Two-dimensional H₂⁺ at a bond length of 0.4 in an elliptical cavity, odd in z: a moment bootstrap for the energy, and which identities to add

An electron moves in the xz plane around two fixed nuclei on the z axis: A, of charge 1, at z = −0.2, and B, of charge 1, at z = 0.2. Its distances are a from A and b from B. A hard wall confines it to a + b ≤ 0.6. E is the lowest level that is odd in z. In atomic units, without the constant Coulomb energy between A and B,
  H = −∇²/2 + V, with V = −1/a − 1/b.
A large variational calculation gives E ≈ 77.9584 (computed). The task is to prove a lower bound without a basis set.

The configurations are |a − b| ≤ 0.4 ≤ a + b ≤ 0.6. Let c = (a² + b² − 0.16)/(2ab), the cosine of the angle between the directions to A and B. Also z = (a² − b²)/0.8. The lowest state is unique and has no nodes beyond those that its symmetry forces, so it is χ times a function of a and b that is symmetric in a and b, where χ = z. As ∇²χ = 0, ∇²(χf) = χΔf, where Δf = ∇²f + 2∇χ·∇f/χ. Then
  |∇a|² = 1, |∇b|² = 1, ∇a·∇b = c, Δa = 2/(5az) + 3/a, Δb = 3/b − 2/(5bz).

Let ψ be the lowest state, ⟨X⟩ the mean of X with weight |ψ|², and g = ∇ ln(ψ/χ). For any function f, ⟨f(H − E)⟩ = 0, which after integrating by parts reads
  ⟨f|g|²/2 + f(V − E) − Δf/4⟩ = 0.
For any vector field Y, integrating by parts gives
  ⟨Y·g + div Y/2⟩ = 0,
where div includes the weight |χ|², so that div(h∇v) = ∇h·∇v + hΔv. Here Y and ∇f must stay bounded near the charges, have no jumps, and grow at most like a power, so that no boundary term is left. The bootstrap keeps a few of these identities, forgets that they come from a wave function, and allows any probability distribution of the configuration and of g that satisfies them. The bound is the lowest energy of any allowed distribution. An identity that this distribution already satisfies can't improve it alone. One that it violates may not either, if other distributions tie with it. To prove a bound, add the identities with multipliers, so that f and Y become sums. Completing the square in g gives
  ⟨f(V − E) − Δf/4 + div Y/2 − |Y|²/(2f)⟩ ≤ 0, provided that f ≥ 0.
So if the function in these brackets is nowhere negative with E₀ in place of E, then (E − E₀)⟨f⟩ ≥ 0, and E ≥ E₀. “Proved” means that this was verified rigorously for all configurations by Bernstein subdivision. Proved bounds are rounded down, and the gaps and their percentages come from the bounds and E as printed. Limits are for ε → 0⁺, and a vanishing probability can still add to a mean that is large there. The distributions are rounded, so they meet even the kept identities only to within about 3% of their terms.

Each round scans a list of 16 simple identities for single additions, taking each f with its matching Y. It also looks for groups, by adding all the identities up to some degree and, if they gain, dropping the least useful in turn. It sets aside additions that gain too little, are numerically doubtful, or would bring more than 6 new identities or 17 in all. Of the rest it keeps the one with the largest estimate of ln(old gap/new gap)/(n + 1), even if another has a better bound. Here n is the number of identities added, and the gap is to the computed E. Any other additions shown are picked afterwards, and only if their bounds are worse and don't nearly tie.

Start with (1) and (2):
  (1) f = 1: ⟨|g|²⟩/2 − ⟨1/a⟩ − ⟨1/b⟩ − E = 0.
  (2) Y = ∇a + ∇b: ⟨∇a·g⟩ + ⟨∇b·g⟩ + ⟨1/(az)⟩/5 − ⟨1/(bz)⟩/5 + 3⟨1/a⟩/2 + 3⟨1/b⟩/2 = 0.
With f = 1 and Y = 3∇a + 3∇b, E ≥ 4 is proved, which leaves a gap of 74 to the computed E.

Round 1. Some of the candidate identities:
  (3) Y = a∇a + b∇b: ⟨a∇a·g⟩ + ⟨b∇b·g⟩ + 4 = 0.
  (4) f = a + b: ⟨(a + b)|g|²⟩/2 − ⟨1/(az)⟩/10 + ⟨1/(bz)⟩/10 − 3⟨1/a⟩/4 − 3⟨1/b⟩/4 − 2 − ⟨a/b⟩ − ⟨b/a⟩ − E⟨a + b⟩ = 0.
  (5) Y = a∇b + b∇a: ⟨b∇a·g⟩ + ⟨a∇b·g⟩ − ⟨a/(bz)⟩/5 + ⟨b/(az)⟩/5 + 3⟨a/b⟩/2 + 3⟨b/a⟩/2 + ⟨c⟩ = 0.
Adding identities to those kept so far would give (computed):
  (3): E ≥ 9
  (4) and (5): E ≥ 37
Keep (4) and (5). Leaving one of them out would give, for example (computed):
  (5) alone: E ≥ 6
  (4) alone: E ≥ 12
With f = 1 − 1.57a − 1.57b and Y = (1.46 − 3.5b)∇a + (1.46 − 3.5a)∇b, E ≥ 35 is proved, which leaves a gap of 43.

Round 2. Some of the candidate identities:
  (6) f = ab: ⟨ab|g|²⟩/2 + ⟨a/(bz)⟩/10 − ⟨b/(az)⟩/10 − 3⟨a/b⟩/4 − 3⟨b/a⟩/4 − ⟨a⟩ − ⟨b⟩ − ⟨c⟩/2 − E⟨ab⟩ = 0.
  (7) Y = ab∇a + ab∇b: ⟨ab∇a·g⟩ + ⟨ab∇b·g⟩ − ⟨a/z⟩/5 + ⟨b/z⟩/5 + ⟨a(4 + c)⟩/2 + ⟨b(4 + c)⟩/2 = 0.
  (8) f = a²b + ab²: ⟨(a²b + ab²)|g|²⟩/2 + ⟨a²/(bz)⟩/10 + ⟨a/z⟩/5 − ⟨b²/(az)⟩/10 − ⟨b/z⟩/5 − 3⟨a²/b⟩/4 − ⟨a(2 + c)⟩ − 3⟨b²/a⟩/4 − ⟨b(2 + c)⟩ − ⟨a²⟩ − 2⟨ab⟩ − ⟨b²⟩ − E⟨a²b + ab²⟩ = 0.
Adding identities to those kept so far would give (computed):
  (6) and (7): no gain (meaning under about 1% of what is left to gain)
  (3): E ≥ 37
  (6) and (8): E ≥ 47
Keep (6) and (8). Leaving one of them out would give, for example (computed):
  (8) alone: E ≥ 40
  (6) alone: no gain
With f = 1 − 1.2a − 1.2b + 10ab − 20a²b − 20ab² and Y = (3.2 − 5.4b)∇a + (3.2 − 5.4a)∇b, E ≥ 46 is proved, which leaves a gap of 32.
One more round was tried, but did not end in a better proved bound.

With 6 identities, the gap is 43% of the first one.